Cutting a 12-site piece of the triangular lattice into fragments: lower bounds in the Hubbard model

The sites, with one orbital each, lie on a triangular grid:

     1       2
   3   4   5   6
 7   8       9  10
      11  12

The 18 nearest-neighbour bonds are 3–4–5–6, 7–8, 9–10, 11–12, 1–3, 1–4, 2–5, 2–6, 3–7, 3–8, 4–8, 5–9, 6–9, 6–10, 8–11 and 9–12. The Hamiltonian is H = −t Σ hᵢⱼ + U Σ nᵢ↑nᵢ↓, where hᵢⱼ = Σσ (c†ᵢσ cⱼσ + h.c.) hops along a bond. Here t = 1 and U = 2, so energies are in units of t.

We bound E₀, the lowest energy of this finite lattice model with six electrons, using interacting pieces of at most five sites.

Bounds are rounded outwards (lower ones down, upper ones up), unless marked “about”. Gaps and percentages come from the printed numbers.

From above, the best determinant found gives −13.465 and a Lanczos vector of spin 0 over 48,400 determinants gives E₀ ≤ −13.757, with a hopping energy of −14.8. For a lower bound, put xᵢ = nᵢ − 1 and qᵢ = xᵢ²/2. Since Σxᵢ = −6, the on-site terms equal 2Σqᵢ − 6, and any multiple μ(Σxᵢ + 6) can be subtracted. If H is cut into pieces, E₀ is at least the sum of their lowest eigenvalues, each taken over all electron numbers N and spins S (Anderson's bound).

Start with the stars (a site and its neighbours). A piece that lies inside a larger one is dropped. Each term is shared equally among those of the eight pieces that contain it. Here μ = −1.2, which leaves a constant of 1.2. Like pieces share a row.

piece | how many | N, S | energy ≥
−0.5(h₁₃ + h₁₄ + h₄₅) − (1/3)(h₃₄ + h₃₈ + h₄₈) + q₁ + (2/3)q₃ + 0.5(q₄ + q₅ + q₈) + 0.6x₁ + 0.4x₃ + 0.3(x₄ + x₅ + x₈) | 2 | 3, 1/2 | −2.343
−0.5(h₁₃ + h₁₄ + h₃₇ + h₇₈) − (1/3)(h₃₄ + h₃₈ + h₄₈) + q₁ + q₇ + (2/3)q₃ + 0.5(q₄ + q₈) + 0.6(x₁ + x₇) + 0.4x₃ + 0.3(x₄ + x₈) | 2 | 3, 1/2 | −2.734
−(1/3)(h₃₄ + h₃₈ + h₄₈) − 0.5(h₃₇ + h₇₈ + h₈,₁₁) + (2/3)(q₃ + q₁₁) + 0.5(q₄ + q₈) + q₇ + 0.4(x₃ + x₁₁) + 0.3(x₄ + x₈) + 0.6x₇ | 2 | 3, 1/2 | −2.341
−0.5(h₈,₁₁ + h₁₁,₁₂) + 0.5q₈ + (2/3)(q₁₁ + q₁₂) + 0.3x₈ + 0.4(x₁₁ + x₁₂) | 2 | 2, 0 | −1.279

So E₀ ≥ 1.2 − 2×2.343 − 2×2.734 − 2×2.341 − 2×1.279 = −16.194. The pieces' ground states disagree: ⟨h₈,₁₁⟩ is 1.02 in {3, 4, 7, 8, 11} but 1.41 in {8, 11, 12} (the symmetry-averaged trial state has 0.80), and ⟨q₄⟩ is 0.136 in {2, 4, 5, 6, 9} but 0.343 in {3, 4, 7, 8, 11} (the trial state has 0.278). Moving a little of a term to the piece where it contributes the higher energy raises the sum.

The next table tunes the shares, then adds a free-electron piece that spans the whole graph (its minimum is −Σ|one-electron levels|), and then lets overlapping pieces trade terms Sᵢ·Sⱼ, xᵢxⱼ and longer hops that cancel in the sum. Each entry has its own tuned μ.

pieces | how many | sites in each | equal | tuned | free piece | trades | gap/hopping energy | seconds
bonds | 18 | 2 | −19.431 | −18.460 | −14.962 | −14.962 | 8.1% | 1.1
stars | 8 | 3–5 | −15.923 | −14.967 | −14.391 | −14.080 | 2.2% | 2.4
connected triples | 30 | 3 | −19.263 | −18.057 | −14.655 | −14.328 | 3.9% | 3.9
connected sets of four | 48 | 4 | −18.477 | −16.785 | −14.578 | −14.118 | 2.4% | 19

For the stars, the three steps remove 44%, 27% and 14% of the equal shares' gap. Without the free piece, the tuned bonds, connected triples and connected sets of four do worse than simply dropping U, which gives about −15.08.

Here is a whole certificate on the stars, with the shares from the column “free piece” rounded. Here μ = −1.97, which leaves a constant of 5.82. Two pieces are left with no terms. Copies are images under the symmetry (1↔2, 3↔6, 4↔5, 7↔10, 8↔9, 11↔12). A piece's slack is its mean in the symmetry-averaged trial state less its bound.

piece | copies | N, S | energy ≥ | slack
−0.38h₁₃ − 0.36(h₁₄ + h₃₈) − 0.52(h₃₄ + h₇₈) − 0.42h₃₇ − 0.08h₄₈ + 2q₁ + 1.9q₃ + 1.91q₄ + 1.67q₇ + 1.45q₈ + 1.22x₁ + 1.32x₃ + 0.93x₄ + 1.46x₇ + 0.71x₈ | 2 | 2, 0 | −2.714 | 0.118
−0.03(h₃₄ + h₃₇) − 0.05h₃₈ − 0.04h₄₈ − 0.18h₇₈ − 0.09h₈,₁₁ + 0.1q₃ + 0.09q₄ + 0.33q₇ + 0.6q₈ + 0.21q₁₁ + 0.05x₃ + 0.04x₄ + 0.34x₇ + 0.36x₈ + 0.1x₁₁ | 2 | 3, 1/2 | −0.461 | 0.038
−0.04h₈,₁₁ − 0.24h₁₁,₁₂ − 0.05q₈ + 0.99q₁₁ + 0.8q₁₂ + 0.51x₁₁ + 0.42x₁₂ | 2 | 3, 1/2 | −0.295 | 0.063
−0.62(h₁₃ + h₂₆) − 0.64(h₁₄ + h₂₅) − 0.45(h₃₄ + h₅₆) − 0.55(h₃₇ + h₆,₁₀) − 0.59(h₃₈ + h₆₉) − h₄₅ − 0.88(h₄₈ + h₅₉) − 0.3(h₇₈ + h₉,₁₀) − 0.87(h₈,₁₁ + h₉,₁₂) − 0.52h₁₁,₁₂ + 0.75(x₁ + x₂) + 0.6(x₃ + x₆) + x₄ + x₅ + 0.17(x₇ + x₁₀) + 0.9(x₈ + x₉) + 0.94(x₁₁ + x₁₂) | 1 | free | −13.289 | 0.214

So E₀ ≥ 5.82 − 2×2.714 − 2×0.461 − 2×0.295 − 13.289 = −14.409. The slacks of all copies add up to 0.652, which is this certificate's gap, and 36% of that lies in the piece on {1, 3, 4, 7, 8} and its image. The best entry in the table of all the cuts gives −14.080 ≤ E₀ ≤ −13.757.